The vorticity at which a superconducting disc nucleates in a non-uniform field

The linearized Ginzburg–Landau operator H = (−i∇ − A)² − 16r² acts on the continuum disc r < 1, with ∂ψ/∂r = 0 at r = 1. The field is B = 4 − 8r², so A_φ = 2r − 2r³. Which angular factor e^(imφ) has the lowest level E, and what is E?

Bounds are rounded outwards (lower ones down, upper ones up). Gaps come from the printed numbers.

The enclosed flux is Φ = 2r² − 2r⁴ quanta, and sector m has the potential (m − Φ)²/r² − 16r². Since 0 ≤ Φ ≤ 0.5, any m < 0 or m > 1 has a higher potential everywhere than the nearer of those two, and can't be lowest. Put x = r² and write the radial function as r^|m| f(x). For f > 0 obeying the boundary conditions, a sector's lowest level lies within the range of Hf/f (Barta). When its numerator and denominator are expanded in x^j(1 − x)^(n − j), with n the larger degree, Hf/f is a weighted mean of the ratios of their coefficients. Numerical solutions suggest separating the sectors at −8.3.

m = 0: Hf = −4x f″ − 4f′ − (12x + 8x² − 4x³)f, with f′(1) = 0.
  f = 3 + 7x + x² − 2x³ − 2x⁴ + x⁵, f′ = 7 + 2x − 6x² − 8x³ + 5x⁴,
  Hf/f = (−28 − 52x − 36x² + 72x³ − 56x⁴ + 44x⁵ − 4x⁶ − 16x⁷ + 4x⁸)/(3 + 7x + x² − 2x³ − 2x⁴ + x⁵).
The ratios are −28/3 ≈ −9.33, −276/31 ≈ −8.90, −1184/134 ≈ −8.84, −2804/319 ≈ −8.79, −4016/458 ≈ −8.77, −3568/406 ≈ −8.79, −1904/217 ≈ −8.77, −560/64 ≈ −8.75, −72/8 ≈ −9.00, all below −8.3.

m = 1: Hf = −4x f″ − 8f′ − (4 + 8x + 8x² − 4x³)f, with f′(1) = −½f(1).
  f = 8 + 3x − x² − 3x³ + x⁴, f′ = 3 − 2x − 9x² + 4x³,
  Hf/f = (−56 − 52x + 60x² − 52x³ + 40x⁴ + 12x⁵ − 20x⁶ + 4x⁷)/(8 + 3x − x² − 3x³ + x⁴).
The ratios are −56/8 ≈ −7.00, −444/59 ≈ −7.53, −1428/185 ≈ −7.72, −2492/317 ≈ −7.86, −2568/319 ≈ −8.05, −1536/188 ≈ −8.17, −488/60 ≈ −8.13, −64/8 ≈ −8.00, all above −8.3.

So the ground state has m = 0. Polynomials fitted to flatten Hf/f about the numerical energies, checked exactly, for it and for m = 1, which lies about 0.869 higher:
degree | E ≥ | E ≤ | m = 1 level ≥ | ≤ | E's gap/splitting | seconds
3 | −9.13 | −8.31 | −8.28 | −7.60 | 0.94 | 0.01
4 | −8.96 | −8.70 | −7.994 | −7.949 | 0.30 | 0.02
6 | −8.8433 | −8.8382 | −7.9723 | −7.9712 | 0.0059 | 0.02
8 | −8.840676 | −8.840611 | −7.971761 | −7.971746 | 7.5e-5 | 0.03
11 | −8.840643782 | −8.840643759 | −7.9717534656 | −7.9717534567 | 2.6e-8 | 0.04

The candidate sectors' lowest levels are about −8.841 (m = 0) and −7.972 (m = 1).

The lowest sector as B is scaled:
factor | m | lower | upper
0.3 | 0 | −9.0993 | −9.0992
0.55 | 0 | −9.0387 | −9.0386
0.85 | 0 | −8.9194 | −8.9193
1 | 0 | −8.8407 | −8.8406
1.1 | 0 | −8.7813 | −8.7812